Bounding H² instead of H: eight Pauli strings on four qubits

Each site has a spin ½ with Pauli matrices X, Y, Z, and a string is a product of these. Enclose the lowest eigenvalue E₀ of
  (a) H = 2Y₁ − 2Z₃ + X₁X₂ − X₁X₄ − 2Y₁X₄ − 2Z₂Z₄ − 2X₁Y₂X₃ + X₁Z₃Z₄
  (b) H = −3Y₁ + 4Z₃ + X₁X₂ + 2X₁X₄ + 2Y₁X₄ + 4Z₂Z₄ − 2X₁Y₂X₃ + 3X₁Z₃Z₄

Bounds are rounded outwards (lower ones down, upper ones up). Percentages come from the rounded numbers as printed.

(a) A sum Σ aP of mutually anticommuting strings squares to Σ a², so it is at least −√(Σ a²). Splitting the terms into such groups,
  2Y₁ − X₁X₄ + X₁Z₃Z₄ ≥ −√(4 + 1 + 1) = −√6
  X₁X₂ − 2X₁Y₂X₃ − 2Y₁X₄ − 2Z₂Z₄ ≥ −√(1 + 4 + 4 + 4) = −√13
  −2Z₃ ≥ −2
and E₀ ≥ −2 − √6 − √13 ≥ −8.0551.

In H², only commuting pairs leave cross terms:
  2(2Y₁)(−2Z₃) = −8Y₁Z₃
  2(2Y₁)(−2Y₁X₄) = −8X₄
  2(2Y₁)(−2Z₂Z₄) = −8Y₁Z₂Z₄
  2(−2Z₃)(X₁X₂) = −4X₁X₂Z₃
  2(−2Z₃)(−X₁X₄) = 4X₁Z₃X₄
  2(−2Z₃)(−2Y₁X₄) = 8Y₁Z₃X₄
  2(−2Z₃)(−2Z₂Z₄) = 8Z₂Z₃Z₄
  2(−2Z₃)(X₁Z₃Z₄) = −4X₁Z₄
  2(X₁X₂)(−X₁X₄) = −2X₂X₄
  2(X₁X₂)(X₁Z₃Z₄) = 2X₂Z₃Z₄
  2(−X₁X₄)(−2X₁Y₂X₃) = 4Y₂X₃X₄
  2(−2Y₁X₄)(X₁Z₃Z₄) = 4Z₁Z₃Y₄
  2(−2Z₂Z₄)(X₁Z₃Z₄) = −4X₁Z₂Z₃
So H² = 23 − 8Y₁Z₃ − 8X₄ − 8Y₁Z₂Z₄ − 4X₁X₂Z₃ + 4X₁Z₃X₄ + 8Y₁Z₃X₄ + 8Z₂Z₃Z₄ − 4X₁Z₄ − 2X₂X₄ + 2X₂Z₃Z₄ + 4Y₂X₃X₄ + 4Z₁Z₃Y₄ − 4X₁Z₂Z₃.

Grouping again,
  −8Y₁Z₃ − 4X₁X₂Z₃ − 4X₁Z₂Z₃ + 4Z₁Z₃Y₄ ≤ √(64 + 16 + 16 + 16) = 4√7
  −8X₄ − 4X₁Z₄ − 8Y₁Z₂Z₄ ≤ √(64 + 16 + 64) = 12
  4Y₂X₃X₄ + 4X₁Z₃X₄ + 8Y₁Z₃X₄ + 2X₂Z₃Z₄ + 8Z₂Z₃Z₄ ≤ √(16 + 16 + 64 + 4 + 64) = 2√41
  −2X₂X₄ ≤ 2
Thus H² ≤ 37 + 4√7 + 2√41 and E₀ ≥ −7.7711.

For an upper bound, take these blocks side by side (unnormalized, with Z = 1 on ↑):
  7|↑↑↑⟩ + (1 + i)|↑↓↑⟩ + (1 − i)|↑↓↓⟩ + (−3 − 6i)|↓↑↑⟩ + (−1 − i)|↓↓↑⟩ + i|↓↓↓⟩ on sites 1, 2 and 3, with ⟨X₁⟩ = −48/101, ⟨Y₁⟩ = −82/101, ⟨Z₂⟩ = 87/101, ⟨Z₃⟩ = 95/101, ⟨X₁X₂⟩ = −32/101, ⟨X₁Z₃⟩ = −44/101, ⟨X₁Y₂X₃⟩ = 32/101
  5|↑⟩ − 2|↓⟩ on site 4, with ⟨X₄⟩ = −20/29, ⟨Z₄⟩ = 21/29
A term's mean is the product of its parts' means in the blocks. This gives ⟨H⟩ = 2·(−82/101) − 2·(95/101) − 32/101 − (−48/101)·(−20/29) − 2·(−82/101)·(−20/29) − 2·(87/101)·(21/29) − 2·(32/101) + (−44/101)·(21/29) ≤ −7.4660.

Hence −7.7711 ≤ E₀ ≤ −7.4660, a gap of 4.1% of the trial energy's depth below the spectrum's mean (at 0). Numerically (uncertified) E₀ ≈ −7.7324, so the upper bound has 87% of the slack.

(b) Grouping the terms,
  −3Y₁ + 2X₁X₄ + 3X₁Z₃Z₄ ≥ −√(9 + 4 + 9) = −√22
  X₁X₂ − 2X₁Y₂X₃ + 2Y₁X₄ + 4Z₂Z₄ ≥ −√(1 + 4 + 4 + 16) = −5
  4Z₃ ≥ −4
and E₀ ≥ −9 − √22 ≥ −13.6905.

The cross terms are
  2(−3Y₁)(4Z₃) = −24Y₁Z₃
  2(−3Y₁)(2Y₁X₄) = −12X₄
  2(−3Y₁)(4Z₂Z₄) = −24Y₁Z₂Z₄
  2(4Z₃)(X₁X₂) = 8X₁X₂Z₃
  2(4Z₃)(2X₁X₄) = 16X₁Z₃X₄
  2(4Z₃)(2Y₁X₄) = 16Y₁Z₃X₄
  2(4Z₃)(4Z₂Z₄) = 32Z₂Z₃Z₄
  2(4Z₃)(3X₁Z₃Z₄) = 24X₁Z₄
  2(X₁X₂)(2X₁X₄) = 4X₂X₄
  2(X₁X₂)(3X₁Z₃Z₄) = 6X₂Z₃Z₄
  2(2X₁X₄)(−2X₁Y₂X₃) = −8Y₂X₃X₄
  2(2Y₁X₄)(3X₁Z₃Z₄) = −12Z₁Z₃Y₄
  2(4Z₂Z₄)(3X₁Z₃Z₄) = 24X₁Z₂Z₃
So H² = 63 − 24Y₁Z₃ − 12X₄ − 24Y₁Z₂Z₄ + 8X₁X₂Z₃ + 16X₁Z₃X₄ + 16Y₁Z₃X₄ + 32Z₂Z₃Z₄ + 24X₁Z₄ + 4X₂X₄ + 6X₂Z₃Z₄ − 8Y₂X₃X₄ − 12Z₁Z₃Y₄ + 24X₁Z₂Z₃.

Grouping again,
  −24Y₁Z₃ + 8X₁X₂Z₃ + 24X₁Z₂Z₃ − 12Z₁Z₃Y₄ ≤ √(576 + 64 + 576 + 144) = 4√85
  −12X₄ + 24X₁Z₄ − 24Y₁Z₂Z₄ ≤ √(144 + 576 + 576) = 36
  −8Y₂X₃X₄ + 16X₁Z₃X₄ + 16Y₁Z₃X₄ + 6X₂Z₃Z₄ + 32Z₂Z₃Z₄ ≤ √(64 + 256 + 256 + 36 + 1024) = 2√409
  4X₂X₄ ≤ 4
Thus H² ≤ 103 + 4√85 + 2√409 and E₀ ≥ −13.4286.

For an upper bound, take these blocks side by side:
  (2 − i)|↑↑↑⟩ + 6i|↑↑↓⟩ + (−4 + 4i)|↑↓↑⟩ + (1 − i)|↑↓↓⟩ + (2 − i)|↓↑↑⟩ + (−4 − 4i)|↓↑↓⟩ − 6|↓↓↑⟩ + |↓↓↓⟩ on sites 1, 2 and 4, with ⟨Y₁⟩ = 98/149, ⟨X₁X₂⟩ = −48/149, ⟨X₁Y₂⟩ = 0, ⟨X₁X₄⟩ = −40/149, ⟨X₁Z₄⟩ = 104/149, ⟨Y₁X₄⟩ = −68/149, ⟨Z₂Z₄⟩ = −123/149
  |↓⟩ on site 3, with ⟨X₃⟩ = 0, ⟨Z₃⟩ = −1
This gives ⟨H⟩ = −3·(98/149) + 4·(−1) − 48/149 + 2·(−40/149) + 2·(−68/149) + 4·(−123/149) + 3·(104/149)·(−1) = −1958/149 ≤ −13.1409.

Hence −13.4286 ≤ E₀ ≤ −13.1409, a gap of 2.2% of the trial energy's depth below the spectrum's mean (at 0). Numerically E₀ ≈ −13.3505, so the upper bound has 73% of the slack.